Choosing moments to bound the energy of an open chain of 8 sites in the Hubbard model

The eight sites have one orbital each, and the seven bonds are 1–2–…–8. The Hamiltonian is H = −t Σ hᵢⱼ + Σ εᵢnᵢ + U Σ nᵢ↑nᵢ↓, where hᵢⱼ = Σσ (c†ᵢσ cⱼσ + h.c.) hops along a bond. Here t = 1 and U = 3, so energies are in units of t. The site energy εᵢ is 1 on sites 1 and 8, and 0 elsewhere.

E₀ is the lowest energy of this finite lattice model with six electrons. Which of 10 families of constraints raise a lower bound on it most cheaply?

Bounds are rounded outwards (lower ones down, upper ones up), and in the table of candidates, shares between 1.5% and 2% are rounded down. Unless stated otherwise, gaps and percentages come from the printed numbers.

The one-electron levels are −1.848, −1.414, −0.765, 0, 0.765, 1.414, 1.848 and 2, so six free electrons close a shell below a gap of 0.765, at a total of −8.05. With the interaction, the best determinant found, which breaks spin symmetry with |n↑ − n↓| up to 0.54, gives E₀ ≤ −4.45101, and a Lanczos vector of spin 0 over 3136 determinants gives E₀ ≤ −5.24648. Their difference, 0.79547, serves as the correlation energy.

A ground state makes the matrix ⟨A†B⟩ positive semidefinite for A, B in any list of operators, and has ⟨A†(Σnᵢ − 6)⟩ = 0, so the least ⟨H⟩ under these conditions is a lower bound. The first list has 1, cᵢσ, nᵢ, nᵢ↑nᵢ↓, cᵢ↑cᵢ↓, the spins Sᵢ and their adjoints. Averaging over spin rotations and the symmetry (1↔8, 2↔7, 3↔6, 4↔5) leaves 116 unknown moments, and the bound is −8.04521. No state has the optimal moments found. They make site 2 empty, single and double with probabilities p₀ = 0.000, p₁ = 1.000 and p₂ = 0.000, for which Cauchy–Schwarz limits √(⟨h₁₂⟩² + ⟨h₂₃⟩²) to √(8p₁)(√p₀ + √p₂) = 0.00, yet they have √(0.990² + 1.513²) = 1.81.

At site 2 the equations of motion are
  [c₂↑, H] = −c₁↑ − c₃↑ + 3n₂↓c₂↑,
  [n₂↓c₂↑, H] = 3n₂↓c₂↑ − (n₂↓c₁↑ − S⁻₂c₁↓ + c†₁↓c₂↑c₂↓) − (n₂↓c₃↑ − S⁻₂c₃↓ + c†₃↓c₂↑c₂↓).
They suggest some of these 10 candidates, each taken together with adjoints, spin-rotated images and i ↔ j:
- Hubbard operators: nᵢ↓cᵢ↑ on the 8 sites
- bond hops: c†ᵢσ cⱼσ′ on the 7 bonds
- spin-dressed electrons: Sᶻᵢcⱼ↑ + S⁻ᵢcⱼ↓ on the 7 bonds
- charge-dressed electrons: nᵢcⱼ↑ on the 7 bonds
- pair-dressed holes: c†ⱼ↓cᵢ↑cᵢ↓ on the 7 bonds
- spin-3/2 operators: S⁺ᵢcⱼ↓ on the 7 bonds
- exchange operators: Sᵢ·Sⱼ on the 7 bonds
- distant spin dressings: Sᶻᵢcₖ↑ + S⁻ᵢcₖ↓ on the 6 pairs i, k two bonds apart
- two-site density matrices: ρ ⪰ 0 on the 7 bonds
- four-site density matrices: ρ ⪰ 0 on the 5 connected sets of four

Each round tries every candidate left. The table gives the share of the remaining gap that it closes, and in brackets the moments that it adds. Of those that close at least 2% and a third of the round's largest share, the best per added moment is kept. A row ends when its family is kept. We stop after six rounds. Figures for sets whose bounds aren't printed use unrounded values.

candidate | round 1 | round 2 | round 3 | round 4 | round 5 | round 6
Hubbard operators | 80% (44) | 77% (33)
bond hops | 82% (115) | 70% (108) | 10% (108) | 1.6% (99) | 5% (88) | 3% (79)
spin-dressed electrons | 0% (95) | 43% (84) | 59% (126)
charge-dressed electrons | 34% (95) | 18% (84) | 23% (126) | 16% (189) | 24% (233)
pair-dressed holes | 52% (88) | 29% (81) | 7% (123) | 18% (186) | 17% (231) | 39% (294)
spin-3/2 operators | 0% (62) | 5% (54) | 0% (54) | 4% (33) | 0.3% (27) | 0.3% (27)
exchange operators | 0% (54) | 0% (54) | 0% (54) | 0% (54) | <0.1% (48) | 0% (48)
distant spin dressings | 0% (76) | 9% (76) | 21% (103) | 29% (158)
two-site density matrices | 43% (11)
four-site density matrices | 94% (2116) | 89% (2105) | 73% (2088) | 67% (2024) | 69% (1966) | 69% (1875)

round | added | moments | largest block | seconds for the kept set | E₀ ≥ | gap/correlation energy
1 | two-site density matrices | 127 | 8 | 0.09 | −6.83725 | 200%
2 | Hubbard operators | 160 | 8 | 0.1 | −5.61462 | 46%
3 | spin-dressed electrons | 286 | 15 | 0.2 | −5.39652 | 19%
4 | distant spin dressings | 444 | 21 | 0.3 | −5.35261 | 13%
5 | charge-dressed electrons | 677 | 28 | 0.6 | −5.32712 | 10%
6 | pair-dressed holes | 971 | 35 | 1.2 | −5.29602 | 6.2%

The spin-dressed electrons work together with the two-site density matrices: they raise the bound by under 0.001 in round 1, but by 0.689 in round 2. Once the Hubbard operators are in, the gain from four-site density matrices falls from 1.414 to 0.268. Leaving one family out of the final set multiplies its gap by 1.00 (two-site density matrices), 5.4 (Hubbard operators), 3.0 (spin-dressed electrons), 1.59 (distant spin dressings), 1.77 (charge-dressed electrons) and 1.63 (pair-dressed holes).

Here are some uncertified moments of the optima found, beside the symmetry-averaged trial state's. Some spin correlations are left out.

moment | round 1 | round 2 | round 6 | trial state
⟨n₁⟩ | 0.284 | 0.401 | 0.427 | 0.423
⟨n₂⟩ | 0.864 | 0.877 | 0.891 | 0.898
⟨n₃⟩ | 0.926 | 0.843 | 0.810 | 0.805
⟨n₄⟩ | 0.926 | 0.879 | 0.872 | 0.874
⟨n₁↑n₁↓⟩ | 0.003 | 0.008 | 0.012 | 0.013
⟨n₂↑n₂↓⟩ | 0.055 | 0.091 | 0.113 | 0.119
⟨n₃↑n₃↓⟩ | 0.065 | 0.082 | 0.078 | 0.080
⟨n₄↑n₄↓⟩ | 0.050 | 0.075 | 0.090 | 0.097
⟨h₁₂⟩ | 0.953 | 1.072 | 1.115 | 1.126
⟨h₂₃⟩ | 1.338 | 1.269 | 1.245 | 1.267
⟨h₃₄⟩ | 1.308 | 1.024 | 0.973 | 0.938
⟨h₄₅⟩ | 1.247 | 1.226 | 1.246 | 1.282
⟨S₁·S₂⟩ | – | – | −0.156 | −0.161
⟨S₂·S₃⟩ | – | – | −0.275 | −0.281
⟨S₃·S₄⟩ | – | – | −0.173 | −0.153
⟨S₄·S₅⟩ | – | – | −0.317 | −0.323

The mean occupations per one-electron orbital, each rounded on its own, are:

level | round 1 | round 2 | round 6 | trial state
−1.848 | 1.998 | 1.928 | 1.899 | 1.898
−1.414 | 1.908 | 1.873 | 1.866 | 1.874
−0.765 | 1.980 | 1.576 | 1.747 | 1.800
0.000 | 0.089 | 0.453 | 0.205 | 0.144
0.765 | 0.017 | 0.036 | 0.077 | 0.070
1.414 | 0.003 | 0.037 | 0.050 | 0.059
1.848 | 0.006 | 0.072 | 0.083 | 0.084
2.000 | 0.0003 | 0.025 | 0.072 | 0.071

With the multipliers checked in interval arithmetic, the families kept give −5.29602 ≤ E₀ ≤ −5.24648. For other values of U, here is the bracket with the first list and Hubbard operators, and the share of it that one more family closes. Families that would need 1800 moments or more in the original model are left out.

U | −8 | −2 | 1 | 2 | 4 | 8 | 16
E₀ ≤ | −26.048 | −11.267 | −6.879 | −5.956 | −4.705 | −3.518 | −2.728
E₀ ≥ | −26.533 | −11.516 | −6.981 | −6.284 | −5.492 | −4.893 | −4.525
bond hops | 22% | 20% | 22% | 31% | 31% | 28% | 24%
spin-dressed electrons | 26% | 41% | 71% | 73% | 72% | 72% | 71%
charge-dressed electrons | 34% | 41% | 53% | 51% | 47% | 51% | 55%
pair-dressed holes | 26% | 18% | 14% | 15% | 17% | 12% | 5%
spin-3/2 operators | 0% | 0% | 0% | 0% | 0% | 0% | 0%
exchange operators | 0% | 0% | 0% | 0% | 0% | 0% | 0%
distant spin dressings | 2% | 20% | 36% | 31% | 22% | 24% | 20%
two-site density matrices | 2% | 4% | 4% | 23% | 41% | 59% | 75%